Order of two Bloch levels at X in a tetragonal lattice with space group P4₁

A particle in the infinite continuum has H = −∇² + V, with

V = 0.6 C₁ + 0.5 C₂
C₁ = sin x sin z − sin y cos z
C₂ = sin(x + y) cos z − sin(x − y) sin z

The coordinates are the phases bᵢ·r of the cell's reciprocal basis, so ∇² = ∂x² + ∂y² + 0.25∂z², with energies in units of ħ²b₁²/2m. Reciprocal vectors G = (h, j, l) have integer entries, and |G|² = h² + j² + 0.25l².

At Bloch vector k = (1/2, 0, 0), sector A is odd under (x, y, z) → (−x, −y, z + π). Sector B is even under (−x, −y, z + π). Bound their lowest levels, E_A and E_B, and Δ = E_B − E_A.

Bounds are rounded outwards (lower ones down, upper ones up), and each term in a sum's upper bound is rounded up. Percentages, and bounds on Δ for this V, come from the printed numbers.

Term by term V ≥ −(0.6×2 + 0.5×2) = −2.2, and subdividing the cell proves V ≥ v = −1.28.

Sector A has symmetrized waves of kinetic energy 0.25, 0.5, 0.5, …, of which eight are needed.

function | kinetic energy t | mean square
f₁ = sin(x/2) | 0.25 | 1/2
f₂ = cos(x/2) sin z | 0.5 | 1/4
f₃ = cos(x/2 + y) cos z | 1.5 | 1/4
f₄ = cos(x/2 − y) cos z | 1.5 | 1/4
f₅ = cos(x/2 − y) sin z | 1.5 | 1/4
f₆ = cos(3x/2) sin z | 2.5 | 1/4
f₇ = cos(3x/2 + y) cos z | 3.5 | 1/4
f₈ = cos(3x/2 − y) sin z | 3.5 | 1/4

C₁f₁ = (1/2) f₂ + (1/2) f₃ − (1/2) f₄ − (1/2) f₆
C₂f₁ = (1/2) f₃ − (1/2) f₅ − (1/2) f₇ + (1/2) f₈
Vf₁ = 0.3 f₂ + 0.55 f₃ − 0.3 f₄ − 0.25 f₅ − 0.3 f₆ − 0.25 f₇ + 0.25 f₈

So f₁ has energy θ = 0.25, and squared couplings (after normalization) w₂ = 0.3²/2 = 0.045, w₃ = 0.55²/2 = 0.15125, w₄ = 0.3²/2 = 0.045, w₅ = 0.25²/2 = 0.03125, w₆ = 0.3²/2 = 0.045, w₇ = 0.25²/2 = 0.03125 and w₈ = 0.25²/2 = 0.03125. W = V − v is nonnegative with mean 1.28 in f₁, so Cauchy–Schwarz gives W ≥ |Wf₁⟩⟨Wf₁|/⟨f₁, Wf₁⟩ (Aronszajn). This rank-one term lifts the lowest level of −∇² + v from −1.03 to at least E, for any E between that and the next level, −0.78, at which Σ w/(t + v − E) ≤ 1.28²/(E + 1.03) − 1.28. At E = −0.79 the left side is 0.045/0.01 + 0.2275/1.01 + 0.045/2.01 + 0.0625/3.01 ≤ 4.500 + 0.226 + 0.023 + 0.021 = 4.770 and the right is at least 5.546, so E_A ≥ −0.79. V averages 0 in f₂, so f₁ + u f₂ has energy (0.25 + 0.3 u + 0.25 u²)/(1 + 0.5 u²), and u = −0.81 gives E_A ≤ 0.13.

Sector B starts at t = 0.25, 0.5, 0.5, …, of which eight are needed.

function | t | mean square
g₁ = cos(x/2) | 0.25 | 1/2
g₂ = sin(x/2) sin z | 0.5 | 1/4
g₃ = sin(x/2 + y) cos z | 1.5 | 1/4
g₄ = sin(x/2 − y) sin z | 1.5 | 1/4
g₅ = sin(x/2 − y) cos z | 1.5 | 1/4
g₆ = sin(3x/2) sin z | 2.5 | 1/4
g₇ = sin(3x/2 + y) cos z | 3.5 | 1/4
g₈ = sin(3x/2 − y) sin z | 3.5 | 1/4

C₁g₁ = (1/2) g₂ − (1/2) g₃ + (1/2) g₅ + (1/2) g₆
C₂g₁ = (1/2) g₃ − (1/2) g₄ + (1/2) g₇ − (1/2) g₈
Vg₁ = 0.3 g₂ − 0.05 g₃ − 0.25 g₄ + 0.3 g₅ + 0.3 g₆ + 0.25 g₇ − 0.25 g₈

Here θ = 0.25, and w₂ = 0.3²/2 = 0.045, w₃ = 0.05²/2 = 0.00125, w₄ = 0.25²/2 = 0.03125, w₅ = 0.3²/2 = 0.045, w₆ = 0.3²/2 = 0.045, w₇ = 0.25²/2 = 0.03125 and w₈ = 0.25²/2 = 0.03125. Now W has mean 1.28, and E = −0.79 lies between −1.03 and −0.78. The sum is 0.045/0.01 + 0.0775/1.01 + 0.045/2.01 + 0.0625/3.01 ≤ 4.500 + 0.077 + 0.023 + 0.021 = 4.621, against 1.28²/0.24 − 1.28 ≥ 5.546, so E_B ≥ −0.79. V averages 0 in g₂, so g₁ + u g₂ has energy (0.25 + 0.3 u + 0.25 u²)/(1 + 0.5 u²), and u = −0.81 gives E_B ≤ 0.13.

So far −0.92 ≤ Δ ≤ 0.92, which leaves the order open. Now let P project on a sector's n functions of least kinetic energy, listed above or not. Ritz's upper bound ignores the rest. Schur's lower bound keeps the couplings to them, but lowers V to −1.28 among them. Aronszajn's lowers W = V + 1.28 ≥ 0 to WP(PWP)⁻¹PW, and also bounds the second level, which Temple's inequality needs.

sector | n | Ritz (upper) | Schur | Aronszajn | Temple | (upper − best lower)/splitting | time
A | 1 | 0.25 | −0.84 | −0.79 | no bound | 1775% | 4 ms
A | 3 | 0.13 | −0.32 | −0.23 | no bound | 614% | 5 ms
A | 7 | 0.12 | −0.33 | −0.22 | −6.39 | 580% | 5 ms
A | 16 | −0.006 | −0.075 | −0.067 | −0.412 | 104% | 6 ms
A | 40 | −0.0457 | −0.0488 | −0.0486 | −0.0831 | 4.9% | 12 ms
A | 95 | −0.04798 | −0.04816 | −0.04816 | −0.05152 | 0.31% | 30 ms
A | 222 | −0.04813615 | −0.04813704 | −0.04813702 | −0.04816983 | 0.0015% | 0.1 s
B | 1 | 0.25 | −0.83 | −0.79 | no bound | 1775% | 6 ms
B | 3 | 0.13 | −0.35 | −0.20 | no bound | 563% | 4 ms
B | 7 | 0.12 | −0.16 | −0.11 | no bound | 393% | 5 ms
B | 16 | 0.051 | −0.019 | −0.011 | −1.005 | 106% | 8 ms
B | 40 | 0.0123 | 0.0100 | 0.0101 | −0.0475 | 3.8% | 12 ms
B | 95 | 0.01062 | 0.01043 | 0.01044 | 0.00280 | 0.31% | 35 ms
B | 222 | 0.01046239 | 0.01046160 | 0.01046161 | 0.01039755 | 0.0013% | 0.1 s

Hence 0.05859776 ≤ Δ ≤ 0.05859941, and A is lower. The table's percentages take the splitting as 0.058598585. Among all the levels at this k (uncertified), E_A is band 1 and E_B is band 2.

First-order perturbation theory gives Δ = 0, missing the splitting. Second order gives 0.25 − 0.045/0.25 − 0.2275/1.25 − 0.045/2.25 − 0.0625/3.25 ≈ −0.151 for A, which is provably too low, by about 176% of |Δ|. For B it gives 0.25 − 0.045/0.25 − 0.0775/1.25 − 0.045/2.25 − 0.0625/3.25 ≈ −0.031, which is provably too low, by about 71% of |Δ|.

With λV in place of V, the two unrounded second-order sums predict Δ ≈ 0.12 λ².

λ | predicted | certified Δ
−1 | 0.120 | [0.0585, 0.0586]
0.25 | 0.00750 | [0.00690, 0.00691]
0.5 | 0.0300 | [0.0228, 0.0229]
1 | 0.120 | [0.0585, 0.0586]
2 | 0.480 | [0.105, 0.106]
4 | 1.92 | [0.128, 0.129]